Quantum free energy of two quartic oscillators with a biquadratic coupling at T = 1

With ħ and Boltzmann's constant 1, H = (p_x² + p_y²)/2 + V on the whole plane, and V = (1/2)x² + 2y² + (1/4)x⁴ + (1/4)y⁴ + (1/4)x²y². Bound F = −T ln Z, where Z = tr e^(−H/T).

Bounds are rounded outwards (lower ones down, upper ones up), and the gaps between them come from the printed numbers, unless stated otherwise.

Take a Gaussian state centred at 0 with covariances [5/11, 0; 0, 3/11] in position and [4/3, 0; 0, 4/3] in momentum. By Wick, ⟨x⁴⟩ = 75/121, ⟨x²y²⟩ = 15/121, ⟨y⁴⟩ = 27/121, ⟨x²⟩ = 5/11 and ⟨y²⟩ = 3/11, so ⟨H⟩ = 4/3 + 75/484 + 15/484 + 27/484 + 5/22 + 6/11 = 3409/1452. The covariances' product has eigenvalues (n + ½)² = 4/11, 20/33, and those Bose occupations give the entropy S = Σ[(n + 1)ln(n + 1) − n ln n] ≈ 1.0124. Any state has ⟨H⟩ − TS ≥ F (Gibbs–Bogoliubov), so F ≤ 1.3354.

Oscillator states |n,m⟩ of frequencies 5/3 and 7/3 have ⟨H⟩ ≈ 0.13500n² + 0.064286nm + 0.068878m² + 1.3005n + 2.1248m + 1.6966, whose lowest values are 1.697, 3.132, 3.890, 4.838, 5.390, 6.222. By Peierls's inequality their Boltzmann factors sum to at most Z, so all those with n, m ≤ 17 together give F ≤ 1.3293.

From below, V = (5/6)x² + (13/6)y² − 5/36 + P with P = (1/4)(x² − 2/3)² + (1/4)(y² − 1/3)² + (1/4)(xy)² ≥ 0. Dropping P lowers every level, and leaves a harmonic well with floor −5/36 and ω² = 5/3, 13/3. The floor plus Σ T ln(2 sinh(ω/2T)), about −0.1389 + 0.3239 + 0.9076, gives F ≥ 1.0926.

Golden–Thompson, tr e^(A+B) ≤ tr e^A e^B, puts F above its classical value: Z ≤ (T/2π) ∫e^(−V/T). The first factor is 0.159155, and interval arithmetic puts the integral at most 2.2787, so F ≥ 1.0142.

Jensen's inequality for paths about their centroid (Feynman–Hibbs) smears V with variance 1/(12T) = 1/12 into (1/4)x⁴ + (1/4)x²y² + (1/4)y⁴ + (31/48)x² + (103/48)y² + 127/576. The same formula then bounds Z from below, with an integral of at least 1.6658, so F ≤ 1.3276.

Another split, picked for its gap in a larger basis, is V = (5/2)x² + (7/2)y² − 25/4 + P with P = (1/4)(x² − 4)² + (1/4)(y² − 3)² + (1/4)(xy)². Now keep P, and let Π project on the harmonic well's states of few quanta. The levels of ΠHΠ bound F from above. Replacing P by the smaller PΠ(ΠPΠ)⁻¹ΠP (Bazley–Fox) bounds it from below, and changes only finitely many harmonic levels, so the rest sum exactly. Gaps are relative to the estimated mean energy above V's minimum, Δ ≈ 2.35.
quanta | states | F ≥ | F ≤ | gap/Δ | time
1 | 3 | −0.444 | 1.500 | 83% | <0.01 s
2 | 6 | 0.823 | 1.375 | 23% | <0.01 s
4 | 15 | 1.305 | 1.319 | 0.60% | <0.01 s
6 | 28 | 1.31572 | 1.31616 | 0.019% | <0.01 s
8 | 45 | 1.315922 | 1.315958 | 0.0015% | <0.01 s
12 | 91 | 1.3159343 | 1.3159347 | 1.7×10⁻⁵% | 0.02 s
With 15 states the first levels lie in [1.6835, 1.6837], [3.120, 3.123], [3.880, 3.883], [4.816, 4.819], [5.379, 5.382], [6.213, 6.218]. With the first split, 45 states would leave an unrounded gap of 0.017% of Δ. That split's harmonic bound beats the first row's lower bound.

These are the bounds on F over a range of temperatures, with each simple method's parameters chosen anew.
T | harmonic: F ≥ | classical: F ≥ | 91 states | Gaussian: F ≤ | Peierls: F ≤ | Hibbs: F ≤
2 | −0.754 | −0.465 | [−0.283, −0.281] | −0.227 | −0.250 | −0.279
1 | 1.092 | 1.014 | [1.315, 1.316] | 1.336 | 1.330 | 1.328
1/2 | 1.511 | 1.146 | [1.649, 1.650] | 1.657 | 1.655 | 1.716
1/4 | 1.563 | 0.899 | [1.682, 1.683] | 1.688 | 1.687 | 2.035